The Ising ferromagnet in a field on the hyperoctagon lattice, from its Lee–Yang zeros

The infinite hyperoctagon lattice has sites A, B, C and D in each cell (r₁,r₂,r₃). The bonds are A–B, A–C(1,0,0), A–D(0,0,−1), B–C, B–D, C–D(0,1,0) and their translates, where a bare letter means cell 0. Relative to all spins up, each bond of unlike spins has weight u = e^(−2βJ) = 1/4, and each down spin z = e^(−2βh) = 1/3. Bound p = lim (ln Z)/N per site.

Bounds are rounded outwards (lower ones down, upper ones up), and the table's gaps come from the printed numbers.

By Lee and Yang all zeros lie at z = e^(iθ), so p is the mean of g(x) = ½ ln(4/9 + (1/3)x) over x = 2 − 2cos θ in [0, 4], and g's derivatives alternate in sign. The cluster expansion p = Σ bₖzᵏ gives cₖ = ⟨cos kθ⟩ = −k bₖ, and then ⟨x⟩ = 2 − 2c₁, ⟨x²⟩ = 6 − 8c₁ + 2c₂, and so on.

A cell has four sites of coordination 3, six bonds, no triangles and no four-rings. Expanding the density of down spins on Weitz's tree of self-avoiding walks gives:
b₁ = u³, so c₁ = −1/64
b₂ = (3/2)u⁴ − 2u⁶, so c₂ = −11/1024
b₃ = 3u⁵ − 9u⁷ + (19/3)u⁹, so c₃ ≈ −0.007214
b₄ = 7u⁶ − (135/4)u⁸ + 51u¹⁰ − (49/2)u¹², so c₄ ≈ −0.004965
b₅ = 18u⁷ − 121u⁹ + 288u¹¹ − 291u¹³ + (531/5)u¹⁵, so c₅ ≈ −0.003507
b₆ = (99/2)u⁸ − 429u¹⁰ + (2821/2)u¹² − 2220u¹⁴ + (3369/2)u¹⁶ − (1487/3)u¹⁸, so c₆ ≈ −0.002534
The next cₖ are about −0.00187, −0.00140, −0.00106, −0.000817, −0.000643, −0.000513, −0.000413, −0.000335.

For k = 0, 1, …, the moments mₖ = ⟨xᵏ⟩ begin 1, 65/32, 3125/512, 2667875/131072, then about 71.2539, 256.541. The means of (4 − x)xᵏ begin 63/32, 1035/512, 532125/131072, then about 10.1632, 28.4744. These means, and the rules and series below, use the unrounded cₖ.

A Gauss, Radau or Lobatto rule replaces the spectrum by a few weighted nodes with the same moments up to order K, fixing none, one or both ends of x's range as nodes. The others are the roots of a polynomial that is orthogonal under the weight which vanishes at those ends. The rule integrates a Hermite interpolant of g, whose remainder has one sign, so rules with a node at 0 give lower bounds and the others upper bounds.
K = 1: Lobatto gives (63/128) g(0) + (65/128) g(4) ≈ −0.200 + 0.146, so p ≥ −0.054.
   Gauss gives g(65/32), so p ≤ 0.058.
K = 2: Radau gives (81/250) g(0) + (169/250) g(625/208) ≈ −0.1314 + 0.1247, so p ≥ −0.007.
   Radau gives (49/74) g(115/112) + (25/74) g(4) ≈ −0.079 + 0.097, so p ≤ 0.018.
K = 3: Lobatto gives 0.24055 g(0) + 0.50538 g(2.0083) + 0.25407 g(4) ≈ −0.09753 + 0.02725 + 0.07309, so p ≥ 0.0028.
   Gauss, from the roots of 4096x² − 16480x + 8475, gives 0.49306 g(0.60533) + 0.50694 g(3.4181) ≈ −0.1076 + 0.1166, so p ≤ 0.0090.
K = 4: Radau, from the roots of 1388544x² − 6957440x + 6991775, gives 0.19086 g(0) + 0.40272 g(1.3912) + 0.40642 g(3.6194) ≈ −0.07739 − 0.01939 + 0.10187, so p ≥ 0.0050.
   Radau, from the roots of 3682304x² − 11125120x + 3829775, gives 0.39174 g(0.39620) + 0.4051 g(2.625) + 0.20316 g(4) ≈ −0.10788 + 0.05615 + 0.05845, so p ≤ 0.0068.
K = 5: Lobatto, from the roots of x² − 4.0121x + 3.0300, gives 0.1580 g(0) + 0.33416 g(1.009) + 0.33839 g(3.0032) + 0.16946 g(4) ≈ −0.06406 − 0.04135 + 0.06234 + 0.04875, so p ≥ 0.00568.
   Gauss, from the roots of 43188224x³ − 259983360x² + 392826000x − 90180125, gives 0.32438 g(0.27854) + 0.3370 g(2.008) + 0.33865 g(3.7331) ≈ −0.10075 + 0.01816 + 0.08873, so p ≤ 0.00614.

Gaps are relative to the last row's midpoint, p ≈ 0.00591, and some odd K are skipped.
K | p ≥ | p ≤ | gap/p
6 | 0.00584 | 0.00598 | 2.4%
7 | 0.005894 | 0.005932 | 0.64%
8 | 0.005907 | 0.005919 | 0.20%
10 | 0.0059126 | 0.0059137 | 0.019%
12 | 0.005913076 | 0.005913172 | 0.0016%
14 | 0.0059131191 | 0.0059131284 | 0.00016%
These rules and 14 exact moments took 0.8 s. Up to K = 2 the lower rules don't beat the trivial p ≥ 0. The cluster expansion begins with about 0.005208333 + 0.0005967882 + 8.905670×10⁻⁵ + 1.532318×10⁻⁵ ≈ 0.005910. Over a range of z, until the bounds grow wide, K = 8 gives:
z | p ≥ | p ≤
1/10 | 0.001618 | 0.001619
1/4 | 0.004284 | 0.004286
1/3 | 0.005907 | 0.005919
1/2 | 0.00935 | 0.00978

The magnetization is M = ⟨(8/9)/(4/9 + (1/3)x)⟩. That function's derivatives have the opposite signs, so the K = 14 rules swap sides and give 0.98650102 ≤ M ≤ 0.98650130. Using only |cₖ| ≤ 1 beyond order 14 would leave a gap of 1.4×10⁻⁸ in p, 1.5 times the one in the row K = 14.